Raising a lower bound a few operators at a time: 6 electrons in 5 orbitals of methoxyamine with its O–N bond stretched to 2.15 Å

Methoxyamine (CH₅NO, SMILES CON), with its O–N bond stretched from 1.43 to 2.15 Å. Bond lengths in Å: N–H7 1.02. We keep 6 electrons in 5 localized RHF/6-31G* orbitals, and freeze the other 20. Filled in the mean field: 1 = σ(N–H7), 2 = σ(O–N), 3 = sp(N). Empty: 4 = σ*(O–N), 5 = σ*(N–H7).

Let a_p and b_p remove an up and a down electron from orbital p, and E_pq = a_p†a_q + b_p†b_q. Then H = Σ h_pq E_pq + ½ Σ (pq|rs) (E_pq E_rs − δ_qr E_ps) is defined by these rounded integrals, with h_pq = h_qp and (pq|rs) = (qp|rs) = (rs|pq). Any others are set to zero. That can drop small repulsion integrals, apart from their mean field, which we add to h. With that and the rounding, this H is only a model of the active space. Energies are in millihartree.
h11 = −3363, h22 = −2424, h33 = −3123, h44 = −2509, h55 = −2246, h12 = −51, h13 = −197, h14 = 36, h15 = −435, h23 = −83, h24 = 552, h25 = −5, h34 = 34, h35 = −47, h45 = 6
(11|11) = 781, (11|22) = 366, (11|33) = 522, (11|44) = 444, (11|55) = 680, (22|22) = 515, (22|33) = 394, (22|44) = 512, (22|55) = 336, (33|33) = 767, (33|44) = 486, (33|55) = 492, (44|44) = 558, (44|55) = 407, (55|55) = 660
(12|12) = 19, (13|13) = 31, (14|14) = 30, (15|15) = 169, (23|23) = 26, (24|24) = 212, (25|25) = 10, (34|34) = 45, (35|35) = 33, (45|45) = 18
(11|13) = 19, (11|15) = 57, (11|24) = −159, (11|25) = 17, (11|34) = 12, (11|35) = 39, (22|12) = 20, (22|14) = −18, (22|15) = 66, (22|23) = 20, (22|24) = 57, (22|34) = −29, (33|13) = 34, (33|15) = 138, (33|24) = −174, (33|25) = −9, (33|35) = −13, (33|45) = 23, (44|12) = 15, (44|13) = 13, (44|14) = −13, (44|15) = 104, (44|23) = 13, (44|24) = −9, (44|34) = −22, (55|12) = −10, (55|13) = 8, (55|24) = −140, (55|25) = 16, (55|35) = 31
(12|14) = −23, (12|15) = 11, (12|23) = 10, (12|25) = 8, (12|34) = −14, (12|45) = −15, (13|15) = 18, (13|24) = −8, (13|35) = 23, (14|23) = −13, (14|25) = −13, (14|34) = 18, (14|45) = 20, (15|24) = −57, (15|25) = −9, (15|35) = −12, (23|34) = −33, (24|45) = −9, (25|45) = −12, (34|35) = 8, (34|45) = 10

E₀ is the lowest energy of this finite-basis H for 6 electrons with total spin 0. ⟨H⟩ is linear in the moments γ_pq = ⟨E_pq⟩ and Γ(pq|rs) = ⟨E_pq E_rs⟩ − δ_qr γ_ps, the spin-free one- and two-electron reduced density matrices (RDMs). As H is real, we can take the state to be real, with γ_pq = γ_qp and Γ(pq|rs) = Γ(rs|pq) = Γ(qp|sr). Minimizing ⟨H⟩ over all values of the moments that meet a chosen set of necessary conditions is a semidefinite program, and gives a lower bound (the variational 2-RDM method, or bootstrap).

Our operators are the excitations E_pq, the triplet excitations M_pq = √6 b_p†a_q, the singlet pairs S_pq = b_q a_p + b_p a_q, the triplet pairs T_pq = √6 a_q a_p, the hole pairs S† and T†, and c_p = √2 a_p and c†. The square roots only clear fractions. Averaging a state over all directions of its spin leaves γ and Γ unchanged, so we always do so, for trial states too. Then γ and Γ determine the averages of our operators' products. Normal ordering gives
⟨E_pq†E_rs⟩ = δ_pr γ_qs + Γ(qp|rs)
⟨M_pq†M_rs⟩ = 3δ_pr γ_qs − Γ(qp|rs) − 2Γ(qs|rp)
⟨S_pq†S_rs⟩ = Γ(pr|qs) + Γ(ps|qr)
⟨T_pq†T_rs⟩ = Γ(pr|qs) − Γ(ps|qr)
For holes, add 2δ_pq w_rs + 2δ_rs w_pq − δ_ps w_rq − δ_rq w_ps to each Γ(pq|rs), where w = δ − γ.

The N-representability conditions that we impose are:
- Sum rules, two for the number of electrons and one for the total spin: Σ γ_pp = 6, Σ_r Γ(pq|rr) = 5γ_pq and Σ_r Γ(pr|rq) = −γ_pq.
- Box bounds: 0 ≤ γ_pp ≤ 2, 0 ≤ Γ(pp|qq) ≤ 4, and any other γ is within ±1 and Γ within ±2.
- ⟨A†A⟩ ≥ 0 for each single operator A above.
- The square O†O has ⟨O†O⟩ ≥ 0 for every real combination O of the operators in a chosen basis, so that their moment matrix ⟨A†B⟩ is positive semidefinite. It has a block for each type of operator, and the constant 1 counts as type E. Complete blocks give the P (S, T), Q (S†, T†) and G (E, M) conditions.

This H is small enough to diagonalize, so we do that first. To make a trial state, we take the main kets of the exact lowest state, and optimize and round their amplitudes. This trial state, which we don't normalize, gives an upper bound. In its kets, pq creates the singlet pair a_p†b_q† + a_q†b_p†, and pp creates a_p†b_p†.
ψ = 200|11 22 33⟩ − 77|11 33 44⟩ − 18|22 33 55⟩ − 11|11 23 44⟩ − 9|11 24 33⟩ − 8|11 22 44⟩ + 7|33 44 55⟩ − 6|11 22 34⟩ − 5|12 33 45⟩ − 4|11 22 55⟩ + 3|11 33 45⟩ − 3|13 22 55⟩ + 3|15 33 44⟩ + 2|11 44 55⟩ + 2|14 22 33⟩ − 2|15 22 33⟩ + 2|15 24 33⟩ − 2|22 33 44⟩ + |11 23 45⟩ + |13 44 55⟩
Its energy is U ≈ −10885.635, and its correlation energy, counted from its first ket, is 105. The orbitals hold 1.98, 1.73, 1.99, 0.28 and 0.02 electrons. By the gap we mean U minus the lower bound, and by a gain or loss a rise or fall of the lower bound. We also solve with complete blocks beforehand, and use that bound and E₀ to judge our progress and decide when to stop.

We start from the 58 operators that come nearest to annihilating ψ, and add 11 by a quick search that, after each solve, takes the candidate with the highest estimated gain per operator. That gives this basis:
Block E: all but the constant, E11, E21, E22, E23, E33, E41, E43, E44, E51, E53 and E54
Block M: all but M21, M23, M41, M43 and M52
Block S: S15, S24, S25, S35, S45, S55
Block S†: all but S25† and S45†
Block T: T15, T24, T25, T35, T45
Block T†: all but T25† and T45†
Block c: c5
Block c†: c1†, c3†
The bound is then −10924.6.

At each step we look for single operators or small groups that would rule out the current minimizer, and shortlist them, mainly by cheap estimates that use ψ. We try each candidate by solving again, and keep the one that raises the bound most per operator. Those that we show or work through are picked afterwards: the winner, and a sample that favours large gains and violations. Choices are made before rounding, and ties or very near ties are broken arbitrarily. Gains, losses and computed bounds follow from the rounded gaps, so a very small gain or loss shows as zero. Moments, matrix entries, weights and other diagnostics are each rounded from unrounded values, so they can disagree in the last digits, or show as zero when small. Numbers are computed in floating point unless they are called proved. Proved bounds are rounded outwards, and the windows between them come from the printed numbers, as do percentages. By the minimizer we mean the optimal moments, taken near their analytic centre if they aren't unique.

The dual solution is a certificate: it writes ⟨H⟩ as the bound plus nonnegative terms, such as weighted squares. A term's slack is its value in ψ, so the slacks add up to the gap and show where the bound, or ψ, falls short. In a tight certificate, an operator's square can therefore have a large weight only if the operator nearly annihilates ψ. A certificate's split into squares isn't unique, so squares that we quote in different places can come from different splits. If a square averages to −v at the minimizer, forcing it up to zero should raise the bound by about kv²/2, where k is its stiffness. A new operator often gains more than that, since it allows other squares too. One extra solve gives the stiffness of every square: 1/k = gᵀ(∇²Φ)⁻¹g, where g is the gradient of that average with respect to the independent moments, and Φ = −μ Σ log det is the interior-point solver's barrier, summed over the blocks and scalar inequalities, at the central path's point with μ = gap/200.

Step 1. The gap is 39.0. We try 32 candidates, and show 11.
Slack in each block or other part of the certificate, leaving out any that rounds to zero: E 8.6, M 23.9, S 0.5, S† 5.0, T† 1.0.
Terms with most slack, taking at most one from each block: the square of M15 + 0.24 M12 − 0.19 M51 + 0.14 M14 + … with weight 113 has 9; the square of E15 − 0.49 E24 − 0.38 E42 − 0.28 E13 + … with weight 133 has 9; the square of S11† + 0.88 S13† + 0.69 S33† + 0.36 S35† + … with weight 45 has 3.0.
(a) The minimizer has Γ(33|55) = 0.12 (0.04 in ψ) and Γ(34|35) = −0.20 (0.00 in ψ; coefficient 16 in ⟨H⟩, counting every term with this moment). For A = M35, B = M31 and C = M43,
⟨A†A⟩ = 3γ55 − 2Γ(33|55) − Γ(35|53) = 0.075
⟨A†B⟩ = 3γ15 − Γ(13|35) − 2Γ(15|33) = 0.087, ⟨B†B⟩ = 3γ11 − 2Γ(11|33) − Γ(13|31) = 0.15
⟨A†C⟩ = −3Γ(34|35) = 0.60, ⟨B†C⟩ = −3Γ(13|43) = 0.00, ⟨C†C⟩ = 3γ33 − 2Γ(33|44) − Γ(34|43) = 4.78
So O = A − 0.5B − 0.1C has ⟨O†O⟩ = −0.047, against 0.063 in ψ.
Adding M43 would give the enlarged matrix the lowest eigenvalue −0.10, whose eigenvector's square has stiffness 260, which suggests a gain of 1.3. It gains 2.5.
(b) The minimizer has Γ(15|24) = 0.28 (0.08 in ψ; coefficient −114 in ⟨H⟩). For A = E15, B = E24, C = E42 and D = E51,
⟨A†A⟩ = γ55 + Γ(15|51) = 0.076
⟨A†B⟩ = Γ(15|42) = −0.072, ⟨B†B⟩ = γ44 + Γ(24|42) = 0.30
⟨A†C⟩ = Γ(15|24) = 0.285, ⟨B†C⟩ = Γ(24|24) = −0.61, ⟨C†C⟩ = γ22 + Γ(24|42) = 1.63
⟨A†D⟩ = Γ(15|15) = −0.33, ⟨B†D⟩ = Γ(15|24) = 0.28, ⟨C†D⟩ = Γ(15|42) = −0.07, ⟨D†D⟩ = γ11 + Γ(15|51) = 1.92
So O = A − 0.6B − 0.4C + 0.2D has ⟨O†O⟩ = −0.10, against 0.054 in ψ.
Adding E51 would give eigenvalue −0.13 and stiffness 250, so we expect 2.1. It gains 12.0.
Gains from other candidates: E21 → 7.0; E22 → 2.6; M21 → 6.2; M52 → 6.5; S11 → 2.7; S14 → 1.1; S25† → 4.2; S45† → 8.6; T25† → 7.0.
We keep E51, which moves an electron from σ(N–H7) to σ*(N–H7). To see why E15 and E51 go together, note that E15|22 33 55⟩ = E51|11 22 33⟩. These kets have amplitudes −18 and 200 in ψ, so they cancel in E15 + 0.09 E51. Its square averages to 0.0052 in ψ, against 0.021 for E15 alone. The new certificate has E51 in the square of E15 − 0.26 E24 − 0.2 E13 + 0.16 E51 + …, with weight 212, and its cross terms with E51 supply 68 of the coefficient 169 of Γ(15|15) in ⟨H⟩.

Step 2. The gap is 26.99. We try 31 candidates, and show 9.
Terms with most slack: the square of M14 + 0.45 M12 − 0.37 M54 + 0.32 M44 + … with weight 52 has 6; the square of E15 − 0.26 E24 − 0.2 E13 − 0.19 E42 + … with weight 214 has 3.5; the square of S13† + 0.89 S11† + 0.87 S33† + 0.74 S22† + … with weight 36 has 2.4.
The minimizer has Γ(15|22) = 0.203 (−0.03 in ψ; coefficient 132 in ⟨H⟩), γ11 = 1.94, γ15 = −0.016, γ55 = 0.060, Γ(11|22) = 3.31, Γ(12|21) = −1.65, Γ(12|25) = −0.10, Γ(22|55) = 0.078 and Γ(25|52) = −0.017. For O = M25 + 0.4 M21,
⟨O†O⟩ = [3γ55 − 2Γ(22|55) − Γ(25|52)] + 0.16[3γ11 − 2Γ(11|22) − Γ(12|21)] + 0.8[3γ15 − Γ(12|25) − 2Γ(15|22)] = 0.041 + 0.136 − 0.283 = −0.106, against 0.11 in ψ.
Adding M21 would give eigenvalue −0.19 and stiffness 120, so we expect 2.2. It gains 4.77.
Other candidates:
add | lowest eigenvector of the enlarged matrix | eigenvalue −v | eigenvector's square in ψ | k | kv²/2 | gain
1 | 0.5 E24 + 0.4 E14 + 0.4 E34 + 0.1 + … | −0.0062 | 0.017 | 2600 | 0.05 | 0.09
E21 | 0.6 E45 − 0.5 E21 − 0.5 E25 − 0.3 E15 + … | −0.11 | 0.038 | 410 | 2.5 | 5.82
E23 | 0.8 E35 − 0.3 E31 − 0.3 E23 + 0.3 E15 + … | −0.024 | 0.021 | 400 | 0.12 | 0.29
E33 | 0.4 E14 + 0.4 E34 + 0.4 E15 + 0.06 E33 + … | −0.0062 | 0.018 | 2200 | 0.04 | 0.07
E44 | 0.8 E15 + 0.3 E44 − 0.3 E32 − 0.3 E35 + … | −0.085 | 0.050 | 770 | 2.8 | 5.62
S45† | 0.7 S33† − 0.6 S12† + 0.3 S45† − 0.3 S22† + … | −0.13 | 0.087 | 290 | 2.5 | 5.28
T14 | 0.6 T25 + 0.6 T45 − 0.4 T15 − 0.3 T14 + … | −0.052 | 0.062 | 450 | 0.61 | 1.02
T25† | 0.6 T12† − 0.5 T14† + 0.4 T25† + 0.3 T35† + … | −0.18 | 0.085 | 170 | 2.8 | 5.79
We keep E21, which moves an electron from σ(N–H7) to σ(O–N). The new certificate has E21 in the square of E45 − 0.81 E25 − 0.59 E21 − 0.39 E15 + …, with weight 47, and its cross terms with E21 supply all of the coefficient 22 of Γ(12|15) in ⟨H⟩.

Step 3. The gap is 21.17. We try 32 candidates, and show 7.
The minimizer has Γ(15|22) = 0.12 (−0.03 in ψ; coefficient 132 in ⟨H⟩) and Γ(11|22) = 3.33 (3.43 in ψ). For A = S12†, B = S33†, C = S35† and D = S25†,
⟨A†A⟩ = 2 − γ11 − γ22 + Γ(11|22) + Γ(12|21) = 0.024
⟨A†B⟩ = 2Γ(13|23) = −0.001, ⟨B†B⟩ = 4 − 4γ33 + 2Γ(33|33) = 0.021
⟨A†C⟩ = Γ(13|25) + Γ(15|23) = 0.003, ⟨B†C⟩ = −2γ35 + 2Γ(33|35) = 0.006, ⟨C†C⟩ = 2 − γ33 − γ55 + Γ(33|55) + Γ(35|53) = 0.022
⟨A†D⟩ = −γ15 + Γ(12|25) + Γ(15|22) = 0.084, ⟨B†D⟩ = 2Γ(23|53) = 0.059, ⟨C†D⟩ = −γ23 + Γ(23|55) + Γ(25|53) = −0.054, ⟨D†D⟩ = 2 − γ22 − γ55 + Γ(22|55) + Γ(25|52) = 0.30
So O = A + 0.8B − 0.8C − 0.5D has ⟨O†O⟩ = −0.062, against 0.038 in ψ.
Adding S25† would give eigenvalue −0.040 and stiffness 170, so we expect 0.14. It gains 1.56.
Other candidates:
add | eigenvector | −v | in ψ | k | kv²/2 | gain
M21 | 0.8 M25 + 0.3 M35 + 0.3 M21 + 0.3 M31 + … | −0.069 | 0.060 | 270 | 0.64 | 1.80
M23 | 0.7 M25 − 0.4 M35 − 0.4 M32 − 0.2 M23 + … | −0.033 | 0.038 | 160 | 0.09 | 0.50
S11 | 0.9 S55 − 0.3 S24 − 0.2 S15 + 0.1 S11 + … | −0.042 | 0.013 | 1400 | 1.2 | 1.96
S34 | 0.7 S15 − 0.5 S55 + 0.4 S24 − 0.1 S34 + … | −0.0034 | 0.013 | 6900 | 0.04 | 0.19
S45† | 0.6 S33† − 0.5 S12† − 0.5 S22† + 0.2 S45† + … | −0.074 | 0.045 | 480 | 1.3 | 3.64
T25† | 0.6 T24† − 0.4 T12† − 0.4 T23† − 0.3 T25† + … | −0.056 | 0.044 | 600 | 0.94 | 1.80
We keep S45†, which puts a singlet pair into σ*(O–N) and σ*(N–H7). Note that S12†|12 33 45⟩ = −2 S45†|11 22 33⟩ and S12†|15 24 33⟩ = S45†|11 22 33⟩. In ψ, |12 33 45⟩, |15 24 33⟩ and |11 22 33⟩ have amplitudes −5, 2 and 200, so they cancel in S12† − 0.06 S45†. Its square averages to 0.0022 in ψ, against 0.0086 for S12† alone.

Step 4. The gap is 17.53. We try 35 candidates, and show 11.
Slack by part: E 4.3, M 7.4, S 0.8, S† 4.3, T† 0.7.
(a) The minimizer has Γ(15|44) = −0.14 (−0.02 in ψ; coefficient 208 in ⟨H⟩). For A = E15, B = E32, C = E44 and D = E51,
⟨A†A⟩ = γ55 + Γ(15|51) = 0.043
⟨A†B⟩ = Γ(15|23) = −0.003, ⟨B†B⟩ = γ22 + Γ(23|32) = 0.04
⟨A†C⟩ = Γ(15|44) = −0.144, ⟨B†C⟩ = Γ(23|44) = 0.12, ⟨C†C⟩ = γ44 + Γ(44|44) = 0.63
⟨A†D⟩ = Γ(15|15) = −0.26, ⟨B†D⟩ = Γ(15|32) = 0.07, ⟨C†D⟩ = Γ(15|44) = −0.14, ⟨D†D⟩ = γ11 + Γ(15|51) = 1.95
So O = A − 0.6B + 0.4C + 0.2D has ⟨O†O⟩ = −0.076, against 0.066 in ψ.
Adding E44 would give eigenvalue −0.065 and stiffness 1500, so we expect 3.2. It gains 4.80.
(b) The minimizer has Γ(15|22) = 0.10 (−0.03 in ψ; coefficient 132 in ⟨H⟩). For A = M25, B = M31 and C = M21,
⟨A†A⟩ = 3γ55 − 2Γ(22|55) − Γ(25|52) = 0.05
⟨A†B⟩ = −Γ(13|25) − 2Γ(15|23) = −0.003, ⟨B†B⟩ = 3γ11 − 2Γ(11|33) − Γ(13|31) = 0.07
⟨A†C⟩ = 3γ15 − Γ(12|25) − 2Γ(15|22) = −0.25, ⟨B†C⟩ = −2Γ(11|23) − Γ(12|31) = −0.17, ⟨C†C⟩ = 3γ11 − 2Γ(11|22) − Γ(12|21) = 0.84
So O = A + 0.6B + 0.4C has ⟨O†O⟩ = −0.076, against 0.069 in ψ.
Adding M21 would give eigenvalue −0.080 and stiffness 230, so we expect 0.74. It gains 2.37.
Gains from other candidates: the constant → 0.10; E11 → 0.13; E41 → 0.40; E54 → 0.07; S11 → 0.99; S11, S22 and S44 → 1.37; S14 → 0.18; T14 and T34 → 0.15; T25† → 1.74.
We keep E44, which counts the electrons in σ*(O–N).

Step 5. The gap is 12.73. We try 30 candidates, and show 7.
Slack by part: E 3.2, M 4.0, S 0.6, S† 4.1, T† 0.8.
Terms with most slack: the square of M45 + 0.53 M25 − 0.2 M33 + 0.13 M32 + … with weight 50 has 2.7; the square of E15 − 0.2 E24 − 0.18 E35 − 0.17 E13 + … with weight 243 has 1.8; the square of S11† + 0.57 S33† − 0.42 S12† − 0.21 S35† + … with weight 100 has 1.6.
(a) The minimizer has Γ(44|55) = 0.06 (0.01 in ψ) and Γ(22|55) = 0.065 (0.034 in ψ). For A = E55, B = E11, C = E22 and D = E44,
⟨A†A⟩ = γ55 + Γ(55|55) = 0.057
⟨A†B⟩ = Γ(11|55) = 0.011, ⟨B†B⟩ = γ11 + Γ(11|11) = 3.912
⟨A†C⟩ = Γ(22|55) = 0.065, ⟨B†C⟩ = Γ(11|22) = 3.401, ⟨C†C⟩ = γ22 + Γ(22|22) = 3.425
⟨A†D⟩ = Γ(44|55) = 0.058, ⟨B†D⟩ = Γ(11|44) = 0.564, ⟨C†D⟩ = Γ(22|44) = 0.052, ⟨D†D⟩ = γ44 + Γ(44|44) = 0.563
So O = A + 0.7B − 0.7C − 0.7D has ⟨O†O⟩ = −0.064, against 0.014 in ψ.
Adding E11 and E22 would give eigenvalue −0.038 and stiffness 2600, so we expect 1.9. They gain 4.51, and separately they gain 0.06 and 0.16.
(b) The minimizer has Γ(44|55) = 0.06 (0.01 in ψ) and Γ(22|55) = 0.065 (0.034 in ψ). For A = M45, B = M25 and C = M41,
⟨A†A⟩ = 3γ55 − 2Γ(44|55) − Γ(45|54) = 0.009
⟨A†B⟩ = −2Γ(24|55) − Γ(25|54) = −0.0117, ⟨B†B⟩ = 3γ55 − 2Γ(22|55) − Γ(25|52) = 0.026
⟨A†C⟩ = 3γ15 − Γ(14|45) − 2Γ(15|44) = −0.05, ⟨B†C⟩ = −Γ(14|25) − 2Γ(15|24) = −0.29, ⟨C†C⟩ = 3γ11 − 2Γ(11|44) − Γ(14|41) = 5.03
So O = A + 0.9B + 0.06C has ⟨O†O⟩ = −0.010, against 0.054 in ψ.
Adding M41 would give eigenvalue −0.018 and stiffness 2100, so we expect 0.34. It gains 0.56.
Gains from other candidates: E53 → 0.64; M21 → 0.20; S11 → 1.27; S34 → 0.05; T25† → 0.45.
We keep E11 and E22. The sum E11 + E55 counts the electrons in σ(N–H7) and σ*(N–H7) together, and that number fluctuates much less than its parts: its variance is 0.0031 in ψ, against 0.036 for E11 alone. The new certificate has E11 in the square of E55 − 0.9 E22 + 0.89 E11 − 0.77 E24 − 0.36 E42 + …, with weight 58, and its cross terms with E11 supply −116 of the coefficient −318 of Γ(11|24) in ⟨H⟩.

Step 6. The gap is 8.22. We try 30 candidates, and show 12.
Slack by part: E 3.1, M 2.2, S 0.4, S† 2.0, T† 0.5.
(a) The minimizer has γ55 = 0.031 (0.022 in ψ). For A = E55, B = E11, C = E13 and D = 1,
⟨A†A⟩ = γ55 + Γ(55|55) = 0.0536
⟨A†B⟩ = Γ(11|55) = 0.0087, ⟨B†B⟩ = γ11 + Γ(11|11) = 3.9390
⟨A†C⟩ = Γ(13|55) = 0.0132, ⟨B†C⟩ = γ13 + Γ(11|13) = 0.0164, ⟨C†C⟩ = γ33 + Γ(13|31) = 0.028
⟨A†D⟩ = γ55 = 0.03102, ⟨B†D⟩ = γ11 = 1.97175, ⟨C†D⟩ = γ13 = 0.0106, ⟨D†D⟩ = 1
So O = A + 0.94B − 0.3C − 1.9D has ⟨O†O⟩ = −0.0031, against 0.0028 in ψ.
Adding the constant would give eigenvalue −0.0024 and stiffness 230000, so we expect 0.66. It gains 0.99.
(b) The minimizer has γ44 = 0.293 (0.277 in ψ). For A = T24†, B = T14† and C = T25†,
⟨A†A⟩ = 6 − 3γ22 − 3γ44 + Γ(22|44) − Γ(24|42) = 0.0041
⟨A†B⟩ = −3γ12 + Γ(12|44) − Γ(14|42) = −0.005, ⟨B†B⟩ = 6 − 3γ11 − 3γ44 + Γ(11|44) − Γ(14|41) = 0.042
⟨A†C⟩ = −3γ45 + Γ(22|45) − Γ(24|52) = 0.065, ⟨B†C⟩ = Γ(12|45) − Γ(15|42) = 0.11, ⟨C†C⟩ = 6 − 3γ22 − 3γ55 + Γ(22|55) − Γ(25|52) = 0.77
So O = A + 0.4B − 0.1C has ⟨O†O⟩ = −0.0073, against 0.010 in ψ.
Adding T25† would give eigenvalue −0.0088 and stiffness 2800, so we expect 0.11. It gains 0.25.
Gains from other candidates: E23 → 0.56; E33 → 0.99; E43 → 0.32; E53 → 0.48; M21 → 0.23; M52 → 0.13; S11, S22 and S44 → 0.80; S11 and S44 → 0.67; S22 and S44 → 0.23; S25† → 0.21.
We keep the constant.

Step 7. The gap is 7.23. We try 27 candidates, and show 7.
Terms with most slack: the square of E15 + 0.76 E45 − 0.65 E24 + 1.33 + … with weight 71 has 1.3; the square of M44 + 0.61 M45 − 0.56 M24 + 0.4 M22 + … with weight 18 has 1.0; the square of S33† + 0.7 S13† + 0.57 S11† − 0.42 S12† + … with weight 74 has 0.8.
The off-diagonal moments that lower the minimizer's energy most, relative to ψ, are γ24 = −0.054 (−0.049 in ψ; coefficient 1104 in ⟨H⟩), Γ(15|15) = −0.201 (−0.176 in ψ; coefficient 169 in ⟨H⟩) and Γ(15|33) = −0.066 (−0.056 in ψ; coefficient 276 in ⟨H⟩).
add | eigenvector | −v | in ψ | k | kv²/2 | gain
E41 | 0.6 E45 − 0.3 E31 − 0.3 E35 + 0.06 E41 + … | −0.0036 | 0.0091 | 16000 | 0.10 | 0.21
E53 | 0.8 E35 − 0.5 E15 + 0.2 E34 + 0.05 E53 + … | −0.0045 | 0.0023 | 28000 | 0.28 | 0.54
E54 | 0.6 E12 − 0.6 E45 − 0.3 E54 − 0.2 E55 + … | −0.010 | 0.016 | 5600 | 0.28 | 0.54
M43 | 0.6 M35 − 0.5 M24 + 0.3 M34 − 0.07 M43 + … | −0.0089 | 0.0083 | 1200 | 0.05 | 0.10
S11, S22, S44 | 0.7 S55 + 0.6 S44 + 0.2 S22 − 0.1 S24 + … | −0.087 | 0.017 | 140 | 0.53 | 0.53
S11, S44 | 0.8 S55 − 0.6 S24 + 0.2 S44 + 0.08 S11 + … | −0.035 | 0.017 | 900 | 0.55 | 0.37
S22, S44 | 0.7 S55 + 0.7 S44 + 0.3 S22 − 0.1 S24 + … | −0.057 | 0.035 | 140 | 0.23 | 0.24
We keep E53, which moves an electron from sp(N) to σ*(N–H7).

Step 8. The gap is 6.69. We try 27 candidates, and show 7.
(a) The minimizer has Γ(25|45) = 0.016 (0.000 in ψ; coefficient −24 in ⟨H⟩) and Γ(45|45) = −0.04 (0.00 in ψ; coefficient 18 in ⟨H⟩). For A = S55, B = S24, C = S44 and D = S11,
⟨A†A⟩ = 2Γ(55|55) = 0.046
⟨A†B⟩ = 2Γ(25|45) = 0.032, ⟨B†B⟩ = Γ(22|44) + Γ(24|42) = 0.025
⟨A†C⟩ = 2Γ(45|45) = −0.09, ⟨B†C⟩ = 2Γ(24|44) = 0.05, ⟨C†C⟩ = 2Γ(44|44) = 0.55
⟨A†D⟩ = 2Γ(15|15) = −0.40, ⟨B†D⟩ = 2Γ(12|14) = −0.01, ⟨C†D⟩ = 2Γ(14|14) = −0.12, ⟨D†D⟩ = 2Γ(11|11) = 3.94
So O = A − 0.7B + 0.2C + 0.1D has ⟨O†O⟩ = −0.059, against 0.021 in ψ.
Adding S11 and S44 would give eigenvalue −0.037 and stiffness 980, so we expect 0.67. They gain 0.46, and separately they gain 0.18 and 0.14.
(b) The minimizer has Γ(25|45) = 0.0158 (0.000 in ψ; coefficient −24 in ⟨H⟩), Γ(22|22) = 1.72, Γ(22|24) = −0.085, Γ(22|44) = 0.0374, Γ(24|42) = −0.0129, Γ(25|25) = −0.027 and Γ(55|55) = 0.0232. For O = S24 − 0.6 S55 + 0.04 S22,
⟨O†O⟩ = [Γ(22|44) + Γ(24|42)] + 0.72Γ(55|55) + 0.0032Γ(22|22) − 2.4Γ(25|45) + 0.16Γ(22|24) − 0.096Γ(25|25) = 0.0245 + 0.0167 + 0.0055 − 0.0379 − 0.0136 + 0.0026 = −0.0022, against 0.026 in ψ.
Adding S22 would give eigenvalue −0.0028 and stiffness 2800, so we expect 0.01. It gains 0.03.
Gains from other candidates: E54 → 0.57; M21 → 0.11; M43 → 0.09; S11, S22 and S44 → 0.62; S22 and S44 → 0.29.
We keep E54, which moves an electron from σ*(O–N) to σ*(N–H7). Note that E12|12 33 45⟩ = 2 E54|11 33 44⟩ and E12|15 24 33⟩ = −E54|11 33 44⟩. In ψ, |12 33 45⟩, |15 24 33⟩ and |11 33 44⟩ have amplitudes −5, 2 and −77, so they cancel in E12 − 0.16 E54. Its square averages to 0.013 in ψ, against 0.021 for E12 alone. The new certificate has E54 in the square of E55 − 0.94 E12 + 0.31 E54 − 0.92 + …, with weight 41, and its cross terms with E54 supply −24 of the coefficient −30 of Γ(12|45) in ⟨H⟩.

Step 9. The gap is 6.12. We try 25 candidates, and show 7.
Slack by part: E 2.8, M 1.3, S 0.2, S† 1.6, T† 0.2.
add | eigenvector | −v | in ψ | k | kv²/2 | gain
E23 | 0.4 E12 − 0.4 E45 + 0.4 E22 − 0.1 E23 + … | −0.0025 | 0.0059 | 50000 | 0.16 | 0.40
M21 | 0.4 M31 + 0.4 M22 − 0.4 M44 + 0.1 M21 + … | −0.0042 | 0.0090 | 5400 | 0.05 | 0.12
M41 | 0.5 M32 + 0.4 M15 + 0.3 M22 + 0.03 M41 + … | −0.0021 | 0.0046 | 6100 | 0.01 | 0.04
M52 | 0.6 M15 − 0.5 M44 + 0.3 M22 + 0.022 M52 + … | −0.0017 | 0.0051 | 15000 | 0.02 | 0.06
S11 | 0.8 S55 − 0.6 S24 − 0.09 S45 + 0.08 S11 + … | −0.015 | 0.010 | 1500 | 0.17 | 0.15
S22, S23, S44 | 0.7 S44 + 0.6 S55 + 0.3 S22 − 0.2 S24 + … | −0.052 | 0.024 | 200 | 0.27 | 0.39
T25† | 0.9 T24† − 0.2 T23† − 0.2 T35† − 0.1 T25† + … | −0.0032 | 0.0049 | 7800 | 0.04 | 0.10
We keep E23, which moves an electron from sp(N) to σ(O–N).

Step 10. The gap is 5.72. We try 26 candidates, and show 6.
add | eigenvector | −v | in ψ | k | kv²/2 | gain
E41 | 0.6 E45 − 0.5 E31 + 0.3 E14 + 0.06 E41 + … | −0.0040 | 0.0075 | 14000 | 0.11 | 0.25
M21 | 0.5 M31 + 0.4 M22 − 0.4 M44 + 0.1 M21 + … | −0.0046 | 0.0086 | 4600 | 0.05 | 0.13
M21, M23 | 0.7 M22 + 0.4 M31 − 0.4 M44 + 0.3 M25 + … | −0.0078 | 0.010 | 2100 | 0.06 | 0.21
S11, S22, S44 | 0.8 S55 + 0.6 S44 + 0.2 S22 − 0.1 S24 + … | −0.065 | 0.016 | 180 | 0.38 | 0.64
S22, S44 | 0.7 S55 + 0.6 S44 + 0.2 S22 − 0.2 S24 + … | −0.035 | 0.035 | 180 | 0.11 | 0.22
S25† | 0.6 S33† − 0.6 S35† − 0.4 S11† − 0.2 S25† + … | −0.0033 | 0.0028 | 4400 | 0.02 | 0.08
We keep E41, which moves an electron from σ(N–H7) to σ*(O–N).

Step 11. The gap is 5.47. We try 25 candidates, and show 6.
add | eigenvector | −v | in ψ | k | kv²/2 | gain
E43 | 0.6 E24 − 0.5 E15 − 0.4 E35 − 0.07 E43 + … | −0.0039 | 0.0026 | 13000 | 0.10 | 0.19
M21 | 0.5 M22 + 0.4 M31 − 0.3 M44 + 0.1 M21 + … | −0.0038 | 0.010 | 5100 | 0.04 | 0.10
M23 | 0.7 M22 − 0.4 M44 − 0.4 M33 − 0.2 M23 + … | −0.0042 | 0.0054 | 2600 | 0.02 | 0.08
S11 | 0.8 S55 − 0.6 S24 + 0.08 S11 − 0.07 S45 + … | −0.014 | 0.010 | 1500 | 0.15 | 0.13
S11, S44 | 0.8 S55 − 0.6 S24 + 0.1 S44 + 0.08 S11 + … | −0.025 | 0.011 | 1200 | 0.38 | 0.27
S22, S44 | 0.7 S55 + 0.6 S44 + 0.2 S22 − 0.2 S24 + … | −0.034 | 0.035 | 180 | 0.10 | 0.20
We keep E43, which moves an electron from sp(N) to σ*(O–N).

Step 12. The gap is 5.28. We try 24 candidates, and show 11.
Terms with most slack: the square of E45 − 0.64 E22 − 0.59 E12 + 1.65 + … with weight 37 has 0.9; the square of S33† + 0.95 S11† + 0.81 S13† + 0.44 S22† + … with weight 53 has 0.6.
(a) The minimizer has Γ(45|45) = −0.023 (0.003 in ψ; coefficient 18 in ⟨H⟩), Γ(25|25) = −0.045 (0.00 in ψ; coefficient 10 in ⟨H⟩), Γ(11|11) = 1.97, Γ(12|12) = 0.03, Γ(14|14) = −0.06, Γ(15|15) = −0.20, Γ(22|22) = 1.72, Γ(24|24) = −0.661, Γ(44|44) = 0.274 and Γ(55|55) = 0.023. For O = S55 + 0.8 S44 + 0.3 S22 + 0.1 S11,
⟨O†O⟩ = 2Γ(55|55) + 1.28Γ(44|44) + 0.18Γ(22|22) + 0.02Γ(11|11) + 3.2Γ(45|45) + 1.2Γ(25|25) + 0.4Γ(15|15) + 0.96Γ(24|24) + 0.32Γ(14|14) + 0.12Γ(12|12) = 0.746 (diagonal) − 0.858 (cross terms) = −0.112, against 0.026 in ψ.
Adding S11, S22 and S44 would give eigenvalue −0.068 and stiffness 160, so we expect 0.37. They gain 0.59, and separately they gain 0.14, 0.01 and 0.06.
(b) The minimizer has γ44 = 0.283 (0.277 in ψ). For A = T24† and B = T25†,
⟨A†A⟩ = 6 − 3γ22 − 3γ44 + Γ(22|44) − Γ(24|42) = 0.0005
⟨A†B⟩ = −3γ45 + Γ(22|45) − Γ(24|52) = 0.040, ⟨B†B⟩ = 6 − 3γ22 − 3γ55 + Γ(22|55) − Γ(25|52) = 0.78
So O = A − 0.05B has ⟨O†O⟩ = −0.0016, against 0.0034 in ψ.
Adding T25† would give eigenvalue −0.0026 and stiffness 14000, so we expect 0.05. It gains 0.10.
Gains from other candidates: M21 → 0.08; M23 → 0.05; M52 → 0.06; S11 → 0.14; S11 and S44 → 0.28; S22, S23 and S44 → 0.34; S22 and S44 → 0.21; S34 → 0.04; S44 → 0.06.
We keep S11, S22 and S44. Note that S55|22 33 55⟩ = S11|11 22 33⟩. These kets have amplitudes −18 and 200 in ψ, so they cancel in S55 + 0.09 S11. Its square averages to 0.0038 in ψ, against 0.035 for S55 alone. The new certificate has S11 in the square of S55 − 0.32 S24 + 0.31 S44 + 0.1 S11 + …, with weight 16.

With 15 operators added, the bound is −10890.33 and the gap is 4.69. We stop here, because little is left to gain in this way.

To judge what completing one block would gain, we can add up kv²/2 over the negative eigenvectors that it would have at the last minimizer:
block | lowest eigenvalue | Σ kv²/2 | gain
E | 0 | 0 | 0.00
M | −0.0078 | 0.09 | 0.23
S | −0.017 | 0.37 | 0.25
S† | −0.0016 | 0.03 | 0.06
T | 0.0018 | 0 | 0.00
T† | −0.0048 | 0.07 | 0.21
Completing every block, which gives all of P, Q and G, would leave a gap of 4.00. Adding the T1 and T2 conditions as well, ⟨O†O + OO†⟩ ≥ 0 for every cubic O, would leave 0.820.

Call an orbital full if it holds over 1.5 electrons in ψ, empty if under 0.5, and otherwise half-full. This is what the bound loses when a whole class of operators is taken out of the basis, leaving aside the constant and any linear operators:
block | takes electrons from | puts them into | operators | loss
E | full | full | 8 | 8.87
E | empty | full | 6 | 148.2
E | full | empty | 6 | 126.4
E | empty | empty | 4 | 5.64
M | full | full | 7 | 0.44
M | empty | full | 6 | 2.02
M | full | empty | 3 | 1.84
M | empty | empty | 4 | 0.28
S | full, full | – | 2 | 0.53
S | empty, full | – | 4 | 0.26
S | empty, empty | – | 3 | 0.66
S† | – | full, full | 6 | 20.31
S† | – | empty, full | 5 | 7.33
S† | – | empty, empty | 3 | 16.60
T | empty, full | – | 4 | 0.00
T | empty, empty | – | 1 | 0.00
T† | – | full, full | 3 | 0.10
T† | – | empty, full | 5 | 0.27

The sum-of-squares certificate for the conditions that we chose, rounded to rational numbers and verified in exact arithmetic, proves E₀ ≥ −10890.33. These are some of its main squares:
weight | operator | slack
408 | E15 − 0.15 E55 − 0.14 E24 + 0.49 + … | 0.49
158 | E11 + 0.96 E55 + 0.4 E31 − 1.38 + … | 0.52
106 | E24 + 0.47 E22 + 0.37 E42 − 0.85 + … | 0.30
61 | S24† + 0.76 S22† − 0.27 S15† + 0.25 S44† + … | 0.12
24 | S22† + 0.64 S15† + 0.4 S44† − 0.3 S34† + … | 0.05
14 | M44 − 0.89 M11 − 0.74 M24 − 0.47 M31 + … | 0.38
Since E15 puts an electron into the nearly full σ(N–H7), it nearly annihilates ψ, and its square averages to only 0.021 there.

With the trial state, we have proved −10890.33 ≤ E₀ ≤ −10885.63, a window of 4.70, or 4.5% of ψ's correlation energy. Our earlier diagonalization gave E₀ ≈ −10886.42, so the lower bound is off by 3.91 and the upper by 0.79.